The best shape of cluster for the Kondo–Heisenberg model on the lattice of corner-sharing octahedra at n = 1

Spin-½ electrons move on an infinite three-dimensional lattice with sites A, B and C in each cell. Each site i also has a localized spin ½, labelled i′. Each cell's bonds, with the far end's cell offset in brackets, are A–B, A–C, B–C, A–B(1,0,0), A–C(1,0,0), B–A(0,1,0), B–C(0,1,0), C–A(0,0,1), C–B(0,0,1), A–C(1,0,−1), A–B(1,−1,0), B–C(0,1,−1). Each site has eight bonds.

  H = Σ_bonds [−t T_ij + J′ S_i′·S_j′] + Σ_sites J_K S_i·S_i′,

with T_ij = Σ_σ (c†_iσ c_jσ + h.c.), n_i = n_i↑ + n_i↓ and S_i the spin at i. Here t = 1, J′ = 2 and J_K = −4. There is n = 1 electron per site, and e is the ground-state energy per site.

Which of these clusters of four sites gives the highest lower bound on e? Sites are named by position, so B100 is site B of cell (1,0,0).
  (a) A000 B000 A010 B010
  (b) A001 B001 C010 C011
  (c) A000 B000 C000 A001
  (d) A000 B000 A010 B100
  (e) A011 B101 C110 A111

Bounds are rounded outwards (lower ones down, upper ones up), and a tiny safety margin can shift even round values. Gaps come from the printed numbers.

Averaging a ground state over the lattice's symmetries keeps its energy and gives equivalent terms equal means. All sites are equivalent. So if a cluster operator h has the same total coefficient, for each type of term, as one cell of H − μ Σ n_i, then 3e − 3μ = ⟨h⟩, which is at least the lowest level λ of h over all sectors of particle number and Sᶻ. Each bound has its own best μ, and a cluster's means refer to a mixture of the lowest states of h with the right density. A cell has twelve bonds, so with the sites numbered as listed, equal weights are:
cluster | bonds | shape | weight of a bond | of a site
(a) | 12 23 34 | path | 4 | 3/4
(b) | 12 23 24 | star | 4 | 3/4
(c) | 12 13 23 34 | triangle, one dangling site | 3 | 3/4
(d) | 12 14 23 34 | 4-ring | 3 | 3/4
(e) | 12 13 23 24 34 | two triangles | 12/5 | 3/4

Upper bounds come from trial states. Uncorrelated sites, filled at random so as to minimize just the on-site terms, have energy −1. A Fermi sea among frozen local spins (hardly any net spin) gives e ≤ −3.4363. Separate rods holding 1/2 of the bonds, in matrix-product states of bond dimension 50, give e ≤ −2.7417. A gap is the distance from a lower bound to −3.4363, relative to the energy −1 + 3.4363 = 2.4363 gained over the uncorrelated sites.

Each bound is at its best μ. N lists the particle numbers in one optimal mixture, with uncertified probabilities.
cluster | equal weights | optimized weights | gap | N | seconds
(a) | −10.3839 | −9.7635 | 260% | 4 | 0.3
(b) | −8.4159 | −8.0992 | 191% | 2 (0.02), 3 (0.21), 4 (0.54), 5 (0.21), 6 (0.02) | 0.3
(c) | −8.0755 | −6.3417 | 119% | 3 (0.017), 4 (0.966), 5 (0.017) | 0.6
(d) | −8.2307 | −8.2307 | 197% | 4 | 0.2
(e) | −6.9715 | −5.8142 | 98% | 3 (0.05), 4 (0.90), 5 (0.05) | 0.4

Cluster (e) is best either way. Reweighting helps (c) most, by 1.7338.

The weights of (a), at μ = 0, round to
  h = −6(T_12 + T_34)/2 − 6 T_23 − 1.09(S_1·S_1′ + S_4·S_4′)/2 − 10.91(S_2·S_2′ + S_3·S_3′)/2 + 11.99(S_1′·S_2′ + S_3′·S_4′)/2 + 12.01 S_2′·S_3′.
With 0, 1, 2, … electrons the lowest levels are about −12.00, −19.45, −26.79, −28.04, −29.290, −28.04, −26.79, −19.45, −12.00. The proved minimum gives e ≥ −29.2903/3 ≥ −9.7635.

The weights of (c), at μ = 3.28, round to
  h = −3.64 T_12 − 7.92(T_13 + T_23)/2 − 0.44 T_34 − 6.71(S_1·S_1′ + S_2·S_2′)/2 − 5.37 S_3·S_3′ + 0.08 S_4·S_4′ + 7.67 S_1′·S_2′ + 16.04(S_1′·S_3′ + S_2′·S_3′)/2 + 0.29 S_3′·S_4′ − 6.56(n_1 + n_2)/2 − 3.33 n_3 + 0.05 n_4.
The levels are about −6.13, −17.48, −28.45, −28.865, −28.868, −28.870, −28.30, −27.43, −25.81. The proved minimum gives e ≥ [−28.8705 + 3.28 × 3]/3 = −6.3435. A separate certificate, not shown, has less rounded coefficients, and its own minimum over all particle numbers gives −6.3417.

For (e), at μ = 1.61, h is the sum over rows of the coefficient times the average of the operators.
operators | equal share | mean at equal shares (uncertified) | optimized coefficient, rounded
T_ij, total −12:
  T_12, T_13, T_24, T_34 | 4/5 | 0.96 | −9.51
  T_23 | 1/5 | 1.24 | −2.49
S_i·S_i′, total −12:
  S_1·S_1′, S_4·S_4′ | 1/2 | 0.03 | −0.85
  S_2·S_2′, S_3·S_3′ | 1/2 | 0.03 | −11.15
S_i′·S_j′, total 24:
  S_1′·S_2′, S_1′·S_3′, S_2′·S_4′, S_3′·S_4′ | 4/5 | −0.49 | 15.85
  S_2′·S_3′ | 1/5 | 0.25 | 8.15
n_i, total −4.83:
  n_1, n_4 | 1/2 | 1.38 | −0.18
  n_2, n_3 | 1/2 | 0.62 | −4.65
The levels are about −6.11, −14.14, −22.08, −22.271, −22.273, −22.272, −21.78, −18.81, −15.77. The proved minimum gives e ≥ [−22.2728 + 1.61 × 3]/3 ≥ −5.8143. A separate certificate with less rounded coefficients gives −5.8142. Equal weights let ⟨n_1⟩ exceed ⟨n_2⟩ by 0.76, and the optimum brings both to about 1.00.

The gap 2.3779 of (e) splits among the terms of H by the difference of their uncertified means:
term | coefficient per site | mean in the bound | in the best trial state | part of the gap
T_ij | −4 | 0.8784 | 0.4999 | 1.514
S_i·S_i′ | −4 | 0.0952 | 0.1092 | −0.056
S_i′·S_j′ | 8 | −0.2400 | −0.1250 | 0.920

Two shapes can share H, each adding its own λ. Pairing (e) with (a), (b), (c) or (d) gains nothing at this precision.

Result: −5.8142 ≤ e ≤ −3.4363, a gap of 98%. The lower bound comes from the separate certificate for cluster (e).

With J_K and J′ set to zero, the optimized bounds become (a) −5.6569, (b) −4.6189, (c) −4.0001, (d) −4.0001 and (e) −3.5778, so the lead is unchanged.